Building the Kantorovich potential of three electrons on 13 sites of a kagome lattice

A finite lattice model has three electrons, at most one per site. Along two unit vectors at 60°, the sites are A (3,0), B (1,1), C (2,1), D (3,1), E (4,1), F (5,1), G (1,2), H (3,2), J (0,3), K (1,3), L (2,3), M (3,3), P (1,4):

     A
  B C D E F
   G   H
  J K L M
     P

The softened Coulomb pair energy 120/√(r² + 1) is rounded to w = 85, 60, 54, 42, 38, 33, 32, 29, 27 at squared distances r² = 1, 3, 4, 7, 9, 12, 13, 16, 19. The mean occupations are ρ = A 0.35, B 0.1, C 0.1, D 0.1, E 0.25, F 0.1, G 0.25, H 0.3, J 0.35, K 0.15, L 0.35, M 0.25, P 0.35. A plan is a mixture of configurations (lists of occupied sites) with these means, and V is the least mean repulsion of any plan. No quantum state with these occupations has less.

The pair energies are
   B  C  D  E  F  G  H  J  K  L  M  P
A 60 85 85 60 42 54 54 38 42 42 38 33
B    85 54 38 29 85 42 60 54 42 33 38
C       85 54 38 85 60 54 60 54 42 42
D          85 54 60 85 42 54 60 54 42
E             85 42 85 33 42 54 60 38
F                32 60 27 33 42 54 32
G                   54 85 85 60 42 54
H                      42 60 85 85 54
J                         85 54 38 60
K                            85 54 85
L                               85 85
M                                  60

Given any potential u on the sites, call a configuration's repulsion minus its sum of u its net energy. If c is the lowest of the 286 net energies, averaging gives V ≥ c + Σ u_i ρ_i. Start from the Hartree potential Σ_{j≠i} w_ij ρ_j, rounded: u = A 127, B 147, C 175, D 183, E 148, F 128, G 165, H 172, J 136, K 187, L 171, M 155, P 145. The lowest is DKM, with c = 162 − 183 − 187 − 155 = −363, so V ≥ −363 + 462.6 = 99.6.

If every lowest configuration has at most k electrons in a set S, but ρ(S) > k, raising u on S by δ gains δ(ρ(S) − k), until a fuller configuration ties. Each step scans many sets for an S with a large gain. It lists the configurations that are lowest, then one that ties with them soonest and its present net energy.
1. S = AEFHJLMP has ρ = 2.3 but gets 1 from DKM. CFL has 2 there, at 134 − 175 − 128 − 171 = −340, so δ = 23. Now u = (150, 147, 175, 183, 171, 151, 165, 195, 159, 187, 194, 178, 168), c = −386, V ≥ 129.5.
2. S = ABGP has ρ = 1.05 but gets none from CFL, DJM, DKM. CFP has 1 there, at 112 − 175 − 151 − 168 = −382, so δ = 4. Now u = (154, 151, 175, 183, 171, 151, 169, 195, 159, 187, 194, 178, 172), c = −386, V ≥ 133.7.
3. S = ADGLP has ρ = 1.4 but gets 1 from CFL, CFP, CHP, DJM, DKM. AHP has 2 there, at 141 − 154 − 195 − 172 = −380, so δ = 6. Now u = (160, 151, 175, 189, 171, 151, 175, 195, 159, 187, 200, 178, 178), c = −392, V ≥ 136.1.
4. S = ABCGJ has ρ = 1.15 but gets at most 1 from AHP, CFL, CFP, CHP, DJL, DJM, DKM, FGL. AJL has 2 there, at 134 − 160 − 159 − 200 = −385, so δ = 7. Now u = (167, 158, 182, 189, 171, 151, 182, 195, 166, 187, 200, 178, 178), c = −399, V ≥ 137.15.
5. S = BEGHJK has ρ = 1.4 but gets at most 1 from AHP, AJL, CFL, CFP, CHP, DJL, DJM, FGL. BHP has 2 there, at 134 − 158 − 195 − 178 = −397, so δ = 2. Now u = (167, 160, 182, 189, 173, 151, 184, 197, 168, 189, 200, 178, 178), c = −401, V ≥ 137.95.
6. S = ABCEFGHJKM has ρ = 2.2 but gets at most 2 from AHP, AJL, BHP, CHP, DJL, DJM, EGL, EGP, FGL. AKM has 3 there, at 134 − 167 − 189 − 178 = −400, so δ = 1. Now u = (168, 161, 183, 189, 174, 152, 185, 198, 169, 190, 200, 179, 178), c = −403, V ≥ 138.15.
7. S = EFHJK has ρ = 1.15 but gets 1 from AHP, AJL, AKM, BHP, CHP, DJM, EGL, EGP, FGL. EJL has 2 there, at 141 − 174 − 169 − 200 = −402, so δ = 1. Now u = (168, 161, 183, 189, 175, 153, 185, 199, 170, 191, 200, 179, 178), c = −404, V ≥ 138.3.
8. S = GHJK has ρ = 1.05 but gets 1 from AHP, AJL, AKM, BHP, CHP, DJM, EGL, EGP, EJL, FGL. AHJ has 2 there, at 134 − 168 − 199 − 170 = −403, so δ = 1. Now u = (168, 161, 183, 189, 175, 153, 186, 200, 171, 192, 200, 179, 178), c = −405, V ≥ 138.35.

The lowest configurations can now be mixed into ρ, and such a plan attains the bound:
probability | configuration | repulsion | sum of u
0.15 | AKM | 42 + 38 + 54 = 134 | 539
0.1 | AJL | 38 + 42 + 54 = 134 | 539
0.1 | BHP | 42 + 38 + 54 = 134 | 539
0.1 | CHP | 60 + 42 + 54 = 156 | 561
0.1 | DJM | 42 + 54 + 38 = 134 | 539
0.1 | EGP | 42 + 38 + 54 = 134 | 539
0.1 | EJL | 33 + 54 + 54 = 141 | 546
0.1 | FGL | 32 + 42 + 60 = 134 | 539
0.05 | AHJ | 54 + 38 + 42 = 134 | 539
0.05 | AHP | 54 + 33 + 54 = 141 | 546
0.05 | EGL | 42 + 54 + 60 = 156 | 561
Hence V = 0.15·134 + 0.1·134 + 0.1·134 + 0.1·156 + 0.1·134 + 0.1·134 + 0.1·141 + 0.1·134 + 0.05·134 + 0.05·141 + 0.05·156 = 138.35, which is 92.88 below the mean field, Σ_{i<j} w_ij ρ_i ρ_j ≈ 231.23. Relative to that 92.88, the gap was 42% initially, 5.0% after step 2, 1.3% after step 4, 0.22% after step 6 and 0.054% after step 7.